Do 5dδ and 6hπ cross in NeF¹⁸⁺?

An electron in ℝ³ has H = −½Δ − 10/r_A − 9/r_B in atomic units, with A and B fixed R apart. In ξ = (r_A+r_B)/R and η = (r_B−r_A)/R, the level 5dδ has axial angular momentum m = 2, 2 nodes in ξ and no node in η, and 6hπ has m = 1, no node in ξ and 4 nodes in η (the names are those of the united atom). Are their energies E(R) ever equal?

Bounds are rounded outwards (lower ones down, upper ones up). The column "apart by at least" and the percentage come from the printed bounds.

5dδ starts from charge 19's 5d as −361/50 + 4.951R². At large R, 5dδ becomes A's n = 5 parabolic state with n₁ = 2, n₂ = 0, at −2. There it is about −2 − 9/R + 27/(2R²).
6hπ starts from charge 19's 6h as −361/72 − 0.2104R². 2pπ, 3dπ, 4fπ, 5gπ and 6hπ never cross, so at large R they end at −25/2 (n = 2 on A), −81/8 (n = 2 on B), −50/9 (n = 3 on A), −9/2 (n = 3 on B) and −25/8 (n = 4 on A), 6hπ with parabolic numbers n₁ = 0, n₂ = 2. There it is about −25/8 − 9/R − 54/(5R²).
These series put 5dδ lower at small R and 6hπ lower at large R.

With E = −2p²/R², 2r_Ar_B(H−E) is the sum of X = −∂(ξ²−1)∂ + m²/(ξ²−1) + p²(ξ²−1) − 19Rξ on ξ > 1 and Y = −∂(1−η²)∂ + m²/(1−η²) + p²(1−η²) − Rη on |η| < 1. 5dδ pairs X's third eigenvalue α with Y's lowest β, and 6hπ the lowest with the fifth. As α + β grows with p and vanishes at the level, a level is above a trial energy exactly when its α + β > 0 there. On Laguerre and Legendre series, X and Y are diagonal plus a sum of squares. Dropping the squares beyond a cut gives exact floors under α and β, and zeroing the coefficients beyond it gives ceilings.
At R = 1 and p = 1.65, 5dδ has α ≤ −9.9 and β ≤ 8.3, so α + β ≤ −1.6; 6hπ has α ≥ −30.3 and β ≥ 31.4, so α + β ≥ 1.1. So 5dδ < −2(1.65/1)² < 6hπ.
At R = 1.5 and p = 2.45, 5dδ has α ≥ −9.5 and β ≥ 10.9, so α + β ≥ 1.4; 6hπ has α ≤ −34.2 and β ≤ 33.2, so α + β ≤ −1. So 6hπ < −2(2.45/1.5)² < 5dδ.
Hence they cross between 1 and 1.5. At 1.5, cuts at N Laguerre and L Legendre terms give:
N | L | 6hπ | 5dδ | apart by at least | time
4 | 6 | [−6.15, −5.54] | [−5.15, −5.12] | 0.39 | 7 ms
4 | 8 | [−5.570, −5.565] | [−5.145, −5.120] | 0.42 | 7 ms

Bisecting [1, 1.5], with cuts that enclose each level to 1/30 of their difference before rounding:
R | 5dδ | 6hπ | lower | N, L (each the larger of the two levels')
1.2 | [−5.49, −5.48] | [−5.36, −5.35] | 5dδ | 5, 7
1.4 | [−5.25, −5.24] | [−5.50, −5.48] | 6hπ | 5, 7
1.3 | [−5.363, −5.360] | [−5.419, −5.417] | 6hπ | 5, 8
1.25 | [−5.421, −5.420] | [−5.385, −5.383] | 5dδ | 5, 8
1.28 | [−5.385, −5.384] | [−5.405, −5.403] | 6hπ | 5, 8
1.26 | [−5.409, −5.408] | [−5.392, −5.390] | 5dδ | 5, 8
1.27 | [−5.39622, −5.39620] | [−5.39718, −5.39717] | 6hπ | 6, 9
1.265 | [−5.4023, −5.4021] | [−5.3939, −5.3938] | 5dδ | 5, 9
1.268 | [−5.3987, −5.3985] | [−5.3959, −5.3958] | 5dδ | 5, 9
A crossing lies in [1.268, 1.27], a range of 0.16%. The product RE falls as R grows, by the virial theorem, so the energy there is between 1.27×(−5.3963)/1.268 ≥ −5.405 and 1.268×(−5.3986)/1.27 ≤ −5.390, using long cuts for 5dδ's floor at 1.27 and its ceiling at 1.268.

There, uncertified, 5dδ has kinetic energy 3.88, ⟨ξ⟩ = 2.53 and ⟨η⟩ = 0.08 in its eigenfunctions of X and Y, and 6hπ has 6.24, 2.55 and −0.01, so the slopes differ by 2.36/1.27 ≈ 1.9.

Since RE falls, on a stretch [x, y] the difference 5dδ − 6hπ is at least (y × 5dδ's floor at y − x × 6hπ's ceiling at x)/y:
on [2.11, 3], (2.11×6 − 3×4.1)/3 ≥ 0.120;
on [1.79, 2.11], (1.79×5.8 − 2.11×4.6)/2.11 ≥ 0.320;
on [1.61, 1.79], (1.61×5.65 − 1.79×4.86)/1.79 ≥ 0.221;
on [1.5, 1.61], (1.5×5.56 − 1.61×5.03)/1.61 ≥ 0.150.
That excludes a crossing from 1.5 to 3.